Ground-state bootstrap of coupled anharmonic modes

On the whole of ℝ², with ħ = 1, H = 0.5p_x² + 0.25p_y² + V and
  V = −x² + 0.25x⁴ + 0.5y² + 0.5y⁴ + 0.5x²y² − 0.25xy − 0.5y.
Bound the ground energy E₀ on both sides.

Bounds, including derived ones, are rounded outwards (lower ones down, upper ones up). Widths, growth factors and percentages come from the printed numbers, and keep two significant digits.

The partial derivatives of V are
  V_x = x³ + xy² − 2x − 0.25y
  V_y = x²y + 2y³ − 0.25x + y − 0.5
Stationarity, ⟨[H, O]⟩ = 0, gives
  O = xp_x: ⟨p_x²⟩ = ⟨x⁴⟩ + ⟨x²y²⟩ − 2⟨x²⟩ − 0.25⟨xy⟩
  O = yp_y: ⟨p_y²⟩ = 2⟨x²y²⟩ + 4⟨y⁴⟩ − 0.5⟨xy⟩ + 2⟨y²⟩ − ⟨y⟩
  O = p_x: ⟨x³⟩ + ⟨xy²⟩ − 2⟨x⟩ − 0.25⟨y⟩ = 0
  O = p_y: ⟨x²y⟩ + 2⟨y³⟩ − 0.25⟨x⟩ + ⟨y⟩ − 0.5 = 0
So E₀ = ⟨ε⟩, with ε = 0.75x⁴ + 1.5x²y² + 1.5y⁴ − 2x² − 0.5xy + y² − 0.75y.

Every state has ⟨O†O⟩ ≥ 0, and the ground state also has ⟨O†[H, O]⟩ ≥ 0, as O cannot lower its energy. For O = ∂_x + W, with a polynomial W, these are ⟨P⟩ ≥ 0 and ⟨N⟩ ≥ 0, where
  P = xV_x + W² − W_x, N = ½V_xx − 2WV_x + 0.5W_x² + 0.25W_y², and likewise in the other variables, with their own ⟨p²⟩ from above as the first term of P.

From below:
  O = ∂_x + 0.3x − 0.2y + 0.1y²: P₁ = x⁴ + x²y² + 0.01y⁴ + 0.06xy² − 0.04y³ − 1.91x² − 0.37xy + 0.04y² − 0.3
  O = ∂_y − 0.5 − 0.2x + 2.5y + 0.1x² + 0.2y²: P₂ = 0.01x⁴ + 2.04x²y² + 4.04y⁴ − 0.04x³ + 0.5x²y − 0.08xy² + y³ − 0.06x² − 1.5xy + 8.05y² + 0.2x − 3.9y − 2.25
  ε − 0.5P₁ − 0.25P₂ = 0.2475x⁴ + 0.49x²y² + 0.485y⁴ + 0.01x³ − 0.125x²y − 0.01xy² − 0.23y³ − 1.03x² + 0.06xy − 1.0325y² − 0.05x + 0.225y + 0.7125
This equals −0.44 + vᵀGv, where the positive pivots of G's Gaussian elimination show that it is a sum of squares:
  v = (y², x², y, x, 1), G = [0.485, 0.245, −0.115, −0.005, −0.56; 0.245, 0.2475, −0.0625, 0.005, −0.523; −0.115, −0.0625, 0.0875, 0.03, 0.1125; −0.005, 0.005, 0.03, 0.016, −0.025; −0.56, −0.523, 0.1125, −0.025, 1.1525], pivots ≈ 0.49, 0.12, 0.060, 0.0014, 0.023
Hence E₀ ≥ −0.44.

From above:
  O = ∂_x + 1.2x − 0.1y: N₃ = −2.4x⁴ + 0.2x³y − 2.4x²y² + 0.2xy³ + 6.3x² + 0.2xy + 0.45y² − 0.2775
  O = ∂_y − 0.1x + 2.8y: N₄ = 0.2x³y − 5.6x²y² + 0.4xy³ − 11.2y⁴ + 0.45x² + 1.6xy − 2.6y² − 0.1x + 2.8y + 2.465
  −ε − 0.33N₃ − 0.19N₄ + 0.01V_x − 0.1V_y = 0.042x⁴ − 0.104x³y + 0.356x²y² − 0.142xy³ + 0.628y⁴ + 0.01x³ − 0.1x²y + 0.01xy² − 0.2y³ − 0.1645x² + 0.13xy − 0.6545y² + 0.024x + 0.1155y − 0.326775
This equals −0.57 + vᵀGv:
  v = (y², xy, x², y, x, 1), G = [0.628, −0.071, 0.12, −0.1, −0.031, −0.35; −0.071, 0.116, −0.052, 0.036, −0.023, 0.071; 0.12, −0.052, 0.042, −0.027, 0.005, −0.089; −0.1, 0.036, −0.027, 0.0455, −0.006, 0.05775; −0.031, −0.023, 0.005, −0.006, 0.0135, 0.012; −0.35, 0.071, −0.089, 0.05775, 0.012, 0.243225], pivots ≈ 0.63, 0.11, 0.0054, 0.024, 0.0039, 0.011
Hence E₀ ≤ 0.57.

Give weight 1 to x and y and weight 2 to each momentum. Both conditions, for all O up to a total weight, and stationarity, for products of two such O, form a semidefinite program in the moments. Its least and greatest ⟨H⟩ bound E₀, and its duals are checked exactly. The width between the bounds is relative to the zero-point energy, E₀ − min V ≈ 1.35.

constraints | free moments | lower | upper | width | seconds
⟨V⟩ with position moments only | 14 | −1.1187 | none | — | 0.01
weight 2, without ⟨O†[H, O]⟩ ≥ 0 | 11 | −0.36 | none | — | 0.02
weight 2 (8 operators) | 17 | −0.36 | 0.52 | 0.65 | 0.04
weight 3 (16 operators) | 35 | 0.196 | 0.40 | 0.15 | 0.1
weight 4 (30 operators) | 52 | 0.22933 | 0.289 | 0.044 | 0.5
weight 5 (50 operators) | 85 | 0.2297307 | 0.23002 | 2.1×10⁻⁴ | 3
weight 6 (80 operators) | 115 | 0.22973739 | 0.22973796 | 4.2×10⁻⁷ | 13
weight 7 (120 operators) | 167 | 0.22973747 | 0.22973748 | 7.4×10⁻⁹ | 62

Trial states give E₀ ≤ 0.241 (Hartree product) and E₀ ≤ 0.22973748 (44 oscillator states a variable). The bootstrap's upper bound passes the first at weight 5.

With constraints left out at weight 5, each bound's distance from the opposite end of the best interval, [0.22973747, 0.22973748], grows by the factor in brackets:

restriction | lower | upper
momenta appear in no product | 0.187 (×6300) | 0.44 (×740)
no product of two momenta | 0.22919 (×81) | 0.296 (×230)
⟨O†O⟩ only without momenta | 0.22929 (×66) | 0.241 (×40)
no O of weight 5 acts on x | 0.22937 (×54) | 0.283 (×190)
no O of weight 5 acts on y | 0.22960 (×20) | 0.241 (×40)

The same constraints bound other means. The further columns are uncertified.

mean of | certified at weight 5 | a loose optimum at weight 2, without ⟨O†[H, O]⟩ ≥ 0 | Hartree product state
x | [0.1693, 0.1709] | 0.00060 | 0.20
y | [0.17131, 0.17143] | 0.12 | 0.17
x² | [1.06318, 1.06353] | 1.87 | 1.05
y² | [0.22922, 0.22925] | 0.22 | 0.22
xy | [0.07635, 0.07659] | 0.12 | 0.034
x⁴ | [2.3167, 2.3179] | 3.51 | 2.26
p_x² | [0.39467, 0.39518] | 0.14 | 0.39

The covariance of x and y is in [0.04705, 0.04759], so they are correlated. A Gaussian with variances 0.73 and 0.2, centred at (0.1, 0.17), gives E₀ ≤ 0.343, above the best upper bound by 8.4% of the zero-point energy. The harmonic approximation min V + ½Σω, with min V ≈ −1.119 and ω ≈ 1.29, 2.01, gives 0.531, which is provably too high.